Adsorbed layer on the rectangular lattice, with V₁, V₂, V₅ and W

The infinite rectangular lattice consists of the integer points (x, y), with metric R² = x² + 2y². Each site has an occupation n = 0 or 1, and H = Σ V nᵢnⱼ + Σ W nᵢnⱼnₖ, counting each pair once, with couplings labelled by symmetry class. The particles model adatoms on the hollow sites of an fcc(110) face, ignoring any lower symmetry of the substrate. W acts on every image of the straight row (0,0), (1,0), (2,0) (1 per site).

class | R² | example | pairs per site
1 | 1 | (0,0) to (1,0) | 1
2 | 2 | (0,0) to (0,1) | 1
5 | 6 | (0,0) to (2,1) | 2

Bound the least energy per site E₀ at each coverage θ from 0 to 1, for (V₁, V₂, V₅, W) = (8, −2, 1, 1), (12, −13, 5, 5), (10, −8, 1, −1), (6, −1, 4, −2), (4, 2, −1, 1), (8, 7, 1, 4), (4, 1, −1, 1), (8, 2, −1, −2), (8, 2, −1, −1) and (12, 5, 10, 1).

With spatial averages θ = ⟨n⟩, P = ⟨nᵢnⱼ⟩ and T = ⟨nᵢnⱼnₖ⟩, the energy per site is E = V₁P₁ + V₂P₂ + 2V₅P₅ + WT. An inequality that holds in every state of a small cluster can be averaged over all the cluster's symmetry images. That makes it a linear constraint on these moments in any configuration, periodic or not. Below, a, b, c, … are the values on a cluster's sites, in order, and brackets give the classes of their pairs. Coexisting domains of two structures attain the chord between their points (θ, E). Kanamori's method proves a chord to be E₀ by writing E minus the chord as a sum of nonnegative terms.

For (8, −2, 1, 1), E = 8P₁ − 2P₂ + 2P₅ + T. A search of periodic cells suggests these structures, with moments (θ, P₁, P₂, P₅, T):
I: the empty lattice; (0, 0, 0, 0, 0); E = 0
II: particles only where x ≡ 0 mod 3 (3-site cell); (1/3, 0, 1/3, 0, 0); E = −2/3
III: particles only where x + y ≡ 0 mod 2 (2-site cell); (1/2, 0, 0, 0, 0); E = 0
IV: vacancies only where x ≡ 0 mod 3 (3-site cell); (2/3, 1/3, 2/3, 1/3, 0); E = 2
V: the full lattice; (1, 1, 1, 1, 1); E = 9

On the pair a (0,0), b (0,1) [in class 2], L₁ = ⟨b(1−a)⟩ = θ − P₂ ≥ 0.
Chord I–II is exact, as E + 2θ = 2L₁ + 8P₁ + 2P₅ + T ≥ 0.
On the parallelogram a (0,1), b (0,0), c (−1,0), d (1,1) [bc, da in class 1; ab in 2; cd in 5], one of a = b, b ≠ c, c ≠ d, d ≠ a must fail. Their failure rates obey (2θ − 2P₂) + 2(1 − 2θ + 2P₁) + (1 − 2θ + 2P₅) ≥ 1, or L₂ = 1 − 2θ + 2P₁ − P₂ + P₅ ≥ 0.
Chord II–III is exact, as E − (4θ − 2) = 2L₂ + 4P₁ + T ≥ 0.
On (0,0), (1,0) [in class 1], L₃ = ⟨(1−a)(1−b)⟩ = 1 − 2θ + P₁ ≥ 0.
Chord III–IV is exact, as E − (12θ − 6) = 2L₂ + 4L₃ + T ≥ 0.
On (0,0), (2,1) [in class 5], L₄ = ⟨(1−a)(1−b)⟩ = 1 − 2θ + P₅ ≥ 0.
On (0,0), (1,0), (2,0) [ab, bc in class 1; abc in T], L₅ = ⟨b(1−a)(1−c)⟩ = θ − 2P₁ + T ≥ 0.
Chord IV–V is exact, as E − (21θ − 12) = 2L₁ + 10L₃ + 2L₄ + L₅ ≥ 0.

So at chemical potential μ the ground state has θ = 1/3 for −2 < μ < 4, θ = 1/2 for 4 < μ < 12 and θ = 2/3 for 12 < μ < 21. A linear program at fixed θ also bounds E₀, starting from the range that the one-site moment leaves each term alone (Fréchet's inequalities). The table gives its bound at the θ of II, III and IV as larger clusters are admitted, and the worst gap there, relative to the 17/8 by which III beats a random arrangement with the same θ, which has E = 17/8.

θ | 1/3 | 1/2 | 2/3 | gap
each term alone (Fréchet) | −2/3 | −1 | 2 | 47%
plus L on ≤ 3 sites | −2/3 | −1 | 2 | 47%
plus L on ≤ 4 sites | −2/3 | 0 | 2 | 0

For (12, −13, 5, 5), E = 12P₁ − 13P₂ + 10P₅ + 5T. The candidates are:
I: θ = 0, E = 0
II: θ = 1/3, E = −13/3
VI: particles only where x ≡ 0, 1 mod 4 (4-site cell); (1/2, 1/4, 1/2, 0, 0); E = −7/2
IV: θ = 2/3, E = −4/3
V: θ = 1, E = 14

Chord I–II is exact, as E + 13θ = 13L₁ + 12P₁ + 10P₅ + 5T ≥ 0.
Chord II–VI is exact, as E − (5θ − 6) = 7L₁ + 6L₂ + 4P₅ + 5T ≥ 0.
Chord VI–IV is exact, as E − (13θ − 10) = 7L₁ + 6L₂ + 4L₄ + 5T ≥ 0.
Chord IV–V is exact, as E − (46θ − 32) = 13L₁ + 22L₃ + 10L₄ + 5L₅ ≥ 0.
So θ = 1/3 for −13 < μ < 5, θ = 1/2 for 5 < μ < 13 and θ = 2/3 for 13 < μ < 46.

For (10, −8, 1, −1), E = 10P₁ − 8P₂ + 2P₅ − T. The candidates are:
I: θ = 0, E = 0
II: θ = 1/3, E = −8/3
VII: particles only where x ≡ 0 mod 2 (2-site cell); (1/2, 0, 1/2, 1/2, 0); E = −3
IV: θ = 2/3, E = −4/3
V: θ = 1, E = 3

On the sites of L₅, ⟨ab(1−c) + bc(1−a)⟩ = 2P₁ − 2T, so L₆ = P₁ − T ≥ 0.
Chord I–II is exact, as E + 8θ = 8L₁ + L₆ + 9P₁ + 2P₅ ≥ 0.
Chord II–VII is exact, as E − (−2θ − 2) = 6L₁ + 2L₂ + L₆ + 5P₁ ≥ 0.
On a (0,0), b (1,0), c (2,0), d (0,1) [ab, bc in 1; ad in 2; cd in 5; abc in T], L₇ = ⟨a(1−c)(1−d) + cd(1−a) + (1−a)(1−b)(1−c)⟩ = 1 − 2θ + 2P₁ − P₂ + P₅ − T ≥ 0.
Chord VII–IV is exact, as E − (10θ − 8) = 6L₁ + L₂ + 6L₃ + L₇ ≥ 0.
Chord IV–V is exact, as E − (13θ − 10) = 7L₁ + 8L₃ + L₄ + L₇ ≥ 0.
So θ = 1/3 for −8 < μ < −2, θ = 1/2 for −2 < μ < 10 and θ = 2/3 for 10 < μ < 13.

For (6, −1, 4, −2), E = 6P₁ − P₂ + 8P₅ − 2T. The candidates are:
I: θ = 0, E = 0
II: θ = 1/3, E = −1/3
III: θ = 1/2, E = 0
V: θ = 1, E = 11

Chord I–II is exact, as E + θ = L₁ + 2L₆ + 4P₁ + 8P₅ ≥ 0.
Chord II–III is exact, as E − (2θ − 1) = L₂ + 2L₆ + 2P₁ + 7P₅ ≥ 0.
Chord III–V is exact, as E − (22θ − 11) = 3L₃ + 7L₄ + L₆ + L₇ ≥ 0.
So θ = 1/3 for −1 < μ < 2 and θ = 1/2 for 2 < μ < 22.

For (4, 2, −1, 1), E = 4P₁ + 2P₂ − 2P₅ + T. The candidates are:
I: θ = 0, E = 0
VIII: particles only where x + 2y ≡ 0 mod 4 (4-site cell); (1/4, 0, 0, 1/4, 0); E = −1/2
III: θ = 1/2, E = 0
IX: vacancies only where x − y ≡ 0 mod 3 (3-site cell); (2/3, 1/3, 1/3, 1/2, 0); E = 1
X: vacancies only where x + 2y ≡ 0 mod 4 (4-site cell); (3/4, 1/2, 1/2, 3/4, 1/4); E = 7/4
V: θ = 1, E = 5

On the sites of L₄, L₈ = ⟨b(1−a)⟩ = θ − P₅ ≥ 0.
Chord I–VIII is exact, as E + 2θ = 2L₈ + 4P₁ + 2P₂ + T ≥ 0.
On a (0,0), b (1,0), c (2,0), d (0,1), e (1,1), add these lines, whose means follow the arrows:
  d − (a + b + e) → −2θ
  2bc + ab + de → 4P₁
  ad + be → 2P₂
  −2cd → −2P₅
  ae − bd → 0, in a further class 3, with R² = 3
  −abc → −T
Over 2⁵ states the least sum is −1, so L₉ = 1 − 2θ + 4P₁ + 2P₂ − 2P₅ − T ≥ 0.
Chord VIII–III is exact, as E − (2θ − 1) = L₉ + 2T ≥ 0.
On the sites of L₉, add:
  −2(a + b + e) → −6θ
  2bc + ab + de → 4P₁
  ad + be → 2P₂
  −2cd → −2P₅
  ae − bd → 0, in class 3
Over 2⁵ states the least sum is −3, so L₁₀ = 3 − 6θ + 4P₁ + 2P₂ − 2P₅ ≥ 0.
Chord III–IX is exact, as E − (6θ − 3) = L₁₀ + T ≥ 0.
Chord IX–X is exact, as E − (9θ − 5) = 2L₃ + L₅ + L₁₀ ≥ 0.
On the sites of L₁, L₁₁ = ⟨(1−a)(1−b)⟩ = 1 − 2θ + P₂ ≥ 0.
Chord X–V is exact, as E − (13θ − 8) = 6L₃ + L₅ + 2L₈ + 2L₁₁ ≥ 0.
So θ = 1/4 for −2 < μ < 2, θ = 1/2 for 2 < μ < 6, θ = 2/3 for 6 < μ < 9 and θ = 3/4 for 9 < μ < 13.

For (8, 7, 1, 4), E = 8P₁ + 7P₂ + 2P₅ + 4T. The candidates are:
I: θ = 0, E = 0
III: θ = 1/2, E = 0
IX: θ = 2/3, E = 6
XI: vacancies only where x − y ≡ 0 mod 4 (4-site cell); (3/4, 1/2, 1/2, 1/2, 1/4); E = 19/2
V: θ = 1, E = 21

Chord I–III is exact, as E = 8P₁ + 7P₂ + 2P₅ + 4T ≥ 0.
On a (0,0), b (1,0), c (2,0), d (0,1), e (2,1), add:
  −(a + c) − 2(d + e) → −6θ
  −(ab + bc) → −2P₁
  ad + ce → 2P₂
  ae + cd → 2P₅
  de − ac → 0, in a further class 4, with R² = 4
  2abc → 2T
Over 2⁵ states the least sum is −3, so L₁₂ = 3 − 6θ − 2P₁ + 2P₂ + 2P₅ + 2T ≥ 0.
Chord III–IX is exact, as E − (36θ − 18) = 10L₃ + 5L₁₁ + L₁₂ + 2T ≥ 0.
Chord IX–XI is exact, as E − (42θ − 22) = 14L₃ + 2L₅ + 5L₁₁ + L₁₂ ≥ 0.
Chord XI–V is exact, as E − (46θ − 25) = 16L₃ + 2L₄ + 4L₅ + 7L₁₁ ≥ 0.
So θ = 1/2 for 0 < μ < 36, θ = 2/3 for 36 < μ < 42 and θ = 3/4 for 42 < μ < 46.

For (4, 1, −1, 1), E = 4P₁ + P₂ − 2P₅ + T. The candidates are:
I: θ = 0, E = 0
VIII: θ = 1/4, E = −1/2
VII: θ = 1/2, E = −1/2
X: θ = 3/4, E = 5/4
V: θ = 1, E = 4

Chord I–VIII is exact, as E + 2θ = 2L₈ + 4P₁ + P₂ + T ≥ 0.
Chord VIII–VII is exact, as E + 1/2 = L₈ + (1/2)L₉ + 2P₁ + (3/2)T ≥ 0.
On a (−1,0), b (0,0), c (1,0), d (2,0), e (0,1), add:
  e − a → 0
  cd − bc → 0, in class 1
  −2de → −2P₅
  ae − ce → 0, in class 3
  abc + bcd → 2T
Over 2⁵ states the least sum is −1, so L₁₃ = 1 − 2P₅ + 2T ≥ 0.
Chord VII–X is exact, as E − (7θ − 4) = 2L₃ + (1/2)L₁₀ + (1/2)L₁₃ ≥ 0.
Chord X–V is exact, as E − (11θ − 7) = 6L₃ + L₅ + 2L₈ + L₁₁ ≥ 0.
So θ = 1/4 for −2 < μ < 0, θ = 1/2 for 0 < μ < 7 and θ = 3/4 for 7 < μ < 11.

For (8, 2, −1, −2), E = 8P₁ + 2P₂ − 2P₅ − 2T. The candidates are:
I: θ = 0, E = 0
VIII: θ = 1/4, E = −1/2
III: θ = 1/2, E = 0
V: θ = 1, E = 6

Chord I–VIII is exact, as E + 2θ = 2L₆ + 2L₈ + 6P₁ + 2P₂ ≥ 0.
Chord VIII–III is exact, as E − (2θ − 1) = L₆ + L₉ + 3P₁ ≥ 0.
On the sites of L₇, L₁₄ = ⟨ad(1−c) + c(1−a)(1−d) + (1−a)(1−b)(1−c)⟩ = 1 − 2θ + 2P₁ + P₂ − P₅ − T ≥ 0.
Chord III–V is exact, as E − (12θ − 6) = 4L₃ + 2L₁₄ ≥ 0.
So θ = 1/4 for −2 < μ < 2 and θ = 1/2 for 2 < μ < 12.

For (8, 2, −1, −1), E = 8P₁ + 2P₂ − 2P₅ − T. The candidates are:
I: θ = 0, E = 0
VIII: θ = 1/4, E = −1/2
III: θ = 1/2, E = 0
X: θ = 3/4, E = 13/4
V: θ = 1, E = 7

Chord I–VIII is exact, as E + 2θ = L₆ + 2L₈ + 7P₁ + 2P₂ ≥ 0.
Chord VIII–III is exact, as E − (2θ − 1) = L₉ + 4P₁ ≥ 0.
Chord III–X is exact, as E − (13θ − 13/2) = 4L₃ + (1/2)L₁₀ + L₁₄ ≥ 0.
Chord X–V is exact, as E − (15θ − 8) = 6L₃ + L₈ + L₁₁ + L₁₄ ≥ 0.
So θ = 1/4 for −2 < μ < 2, θ = 1/2 for 2 < μ < 13 and θ = 3/4 for 13 < μ < 15.

For (12, 5, 10, 1), E = 12P₁ + 5P₂ + 20P₅ + T. The candidates are:
I: θ = 0, E = 0
III: θ = 1/2, E = 0
XI: θ = 3/4, E = 75/4
V: θ = 1, E = 38

Chord I–III is exact, as E = 12P₁ + 5P₂ + 20P₅ + T ≥ 0.
Chord III–XI is exact, as E − (75θ − 75/2) = 13L₃ + 19L₄ + 4L₁₁ + (1/2)L₁₂ ≥ 0.
Chord XI–V is exact, as E − (77θ − 39) = 14L₃ + 20L₄ + L₅ + 5L₁₁ ≥ 0.
So θ = 1/2 for 0 < μ < 75 and θ = 3/4 for 75 < μ < 77.

The searches whose results were kept took 0.6 s.